Casimir bounds for a Heisenberg magnet on a graph of ten sites and ten bonds

Site i has spin sᵢ and spin vector Sᵢ (ħ = 1). Enclose the lowest eigenvalue E₀ of
  (a) H = S₁·S₂ + S₂·S₃ + S₂·S₄ + S₃·S₅ + S₄·S₆ + S₄·S₇ + S₅·S₈ + S₇·S₈ + S₇·S₉ + S₉·S₁₀, with spin 3/2 on sites 1, 2, 3, 4, 5, 6, 8 and 10; 1/2 on sites 7 and 9
  (b) H = S₁·S₂ + S₂·S₃ + S₂·S₄ + 2S₃·S₅ + S₄·S₆ + 2S₄·S₇ + 2S₅·S₈ + S₇·S₈ + S₇·S₉ + 2S₉·S₁₀, with all spins 1
  (c) H = S₁·S₂ + 2S₂·S₃ + S₂·S₄ + S₃·S₅ + S₄·S₆ + 2S₄·S₇ + 2S₅·S₈ + S₇·S₈ + 4S₇·S₉ + 4S₉·S₁₀, with all spins 1/2

Bounds are rounded outwards (lower ones down, upper ones up). Percentages come from the rounded numbers as printed.

(a) Giving each term its own lowest eigenvalue, E₀ ≥ −27. Larger blocks can do better, and the addition of angular momenta solves some of them.

If the spins of two groups of sites add up to p ≥ q, the scalar product of their spin vectors is at least −q(p + 1). Allowing stars (a site with some of its neighbours), write H as the sum of the left sides in
  S₄·S₆ ≥ −(3/2)·(5/2) = −15/4
  S₉·S₁₀ ≥ −(1/2)·(5/2) = −5/4
  S₂·(S₁ + S₃ + S₄) ≥ −(3/2)·(11/2) = −33/4
  S₅·(S₃ + S₈) ≥ −(3/2)·4 = −6
  S₇·(S₄ + S₈ + S₉) ≥ −(1/2)·(9/2) = −9/4
So E₀ ≥ −43/2 = −21.5.

For an upper bound, take the state with
  S₄ and S₂ + S₆ + S₇ (spin 7/2) coupled to spin 2 up, with scalar product −27/4 and ⟨S₂ᶻ⟩ = ⟨S₆ᶻ⟩ = 9/7, ⟨S₄ᶻ⟩ = −1, ⟨S₇ᶻ⟩ = 3/7
  S₅ and S₃ + S₈ (spin 3) coupled to spin 3/2 down, with scalar product −6 and ⟨S₃ᶻ⟩ = ⟨S₈ᶻ⟩ = −6/5, ⟨S₅ᶻ⟩ = 9/10
  S₉ and S₁₀ coupled to spin 1 up, with scalar product −5/4 and ⟨S₉ᶻ⟩ = −1/4, ⟨S₁₀ᶻ⟩ = 5/4
  S₁ᶻ = −3/2
In a group of sites at its largest spin p, Sᵢ acts as sᵢ/p times the group's spin, and an inner bond gives sᵢsⱼ. The moments follow from a rule: if spins p and q are coupled to total spin S with Sᶻ = S, the first has the mean z component [S(S+1) + p(p+1) − q(q+1)]/(2S + 2). A bond between separate factors of the state gives ⟨Sᵢᶻ⟩⟨Sⱼᶻ⟩. This gives ⟨H⟩ = (−3/2)·(9/7) + (9/7)·(−6/5) − 81/28 − 3 − 81/28 − 27/28 − 3 + (3/7)·(−6/5) + (3/7)·(−1/4) − 5/4 = −2533/140 ≤ −18.0928.

Hence −21.5 ≤ E₀ ≤ −18.0928, a gap of 19% of the trial energy's depth below the spectrum's mean (at 0).

(b) Term by term, E₀ ≥ −28.

Allowing stars, write H as the sum of the left sides in
  2S₉·S₁₀ ≥ −2·1·2 = −4
  S₂·(S₁ + S₃ + S₄) ≥ −1·4 = −4
  S₄·(S₆ + S₇) ≥ −1·3 = −3
  2S₅·(S₃ + S₈) ≥ −2·1·3 = −6
  S₇·(S₄ + S₈ + S₉) ≥ −4
The shared terms add up: 1 + 1 = 2 for S₄·S₇. So E₀ ≥ −21.

For an upper bound, take the state with
  S₂ + S₆ + S₇ (spin 3) and S₁ + S₄ (spin 2) coupled to spin 1 up, with scalar product −8 and ⟨S₁ᶻ⟩ = ⟨S₄ᶻ⟩ = −1/2, ⟨S₂ᶻ⟩ = ⟨S₆ᶻ⟩ = ⟨S₇ᶻ⟩ = 2/3
  S₅ and S₃ + S₈ (spin 2) coupled to spin 1 down, with scalar product −3 and ⟨S₃ᶻ⟩ = ⟨S₈ᶻ⟩ = −3/4, ⟨S₅ᶻ⟩ = 1/2
  the singlet S₉·S₁₀ = −2
This gives ⟨H⟩ = −4/3 + (2/3)·(−3/4) − 4/3 + 2·(−3/2) − 4/3 + 2·(−4/3) + 2·(−3/2) + (2/3)·(−3/4) + 2·(−2) = −53/3 ≤ −17.6666.

Hence −21 ≤ E₀ ≤ −17.6666, a gap of 19% of the trial energy's depth below the spectrum's mean (at 0).

(c) Term by term, E₀ ≥ −57/4.

Allowing stars, write H as the sum of the left sides in
  S₂·S₃ ≥ −(1/2)·(3/2) = −3/4
  S₅·S₈ ≥ −3/4
  S₉·S₁₀ ≥ −3/4
  S₂·(S₁ + S₃ + S₄) ≥ −(1/2)·(5/2) = −5/4
  S₄·(S₆ + S₇) ≥ −(1/2)·2 = −1
  S₅·(S₃ + S₈) ≥ −1
  S₇·(S₄ + S₈ + S₉) ≥ −5/4
  3S₉·(S₇ + S₁₀) ≥ −3·(1/2)·2 = −3
Here 1 + 1 = 2 for S₂·S₃, S₅·S₈, S₄·S₇; 1 + 3 = 4 for S₉·S₁₀, S₇·S₉. So E₀ ≥ −39/4 = −9.75.

For an upper bound, take 3a − 2b − c, where a = (1,6)(2,3)(4,7)(5,8)(9,10), b = (1,6)(2,3)(4,10)(5,8)(7,9), c = (1,2)(3,7)(4,6)(5,8)(9,10) are products of singlets (↑↓ − ↓↑)/√2. Between two of them, Sᵢ·Sⱼ is −3/4 or 3/4 times the overlap if their bonds link i to j in an odd or even number of steps, and otherwise 0. So
  ⟨a|H|a⟩ = (3/4)(−2 − 2 − 2 − 4) = −15/2
  ⟨a|b⟩ = −1/2, ⟨a|H|b⟩ = (−3/8)(−2 − 2 − 2 − 4 − 4) = 21/4
  ⟨a|c⟩ = −1/4, ⟨a|H|c⟩ = (−3/16)(−1 − 2 − 1 − 1 − 2 − 2 − 4) = 39/16
  ⟨b|H|b⟩ = (3/4)(−2 − 2 − 4) = −6
  ⟨b|c⟩ = 1/8, ⟨b|H|c⟩ = (3/32)(−1 − 2 − 1 − 1 − 2 − 2 − 4 − 4) = −51/32
  ⟨c|H|c⟩ = (3/4)(−1 − 1 − 2 − 4) = −6
and ⟨H⟩ = [9·(−15/2) − 12·(21/4) − 6·(39/16) + 4·(−6) + 4·(−51/32) − 6]/[9 − 12·(−1/2) − 6·(−1/4) + 4 + 4·(1/8) + 1] = −33/4 = −8.25.

Hence −9.75 ≤ E₀ ≤ −8.25, a gap of 18% of the trial energy's depth below the spectrum's mean (at 0). Numerically (uncertified) E₀ ≈ −8.7053, so the lower bound has 70% of the slack.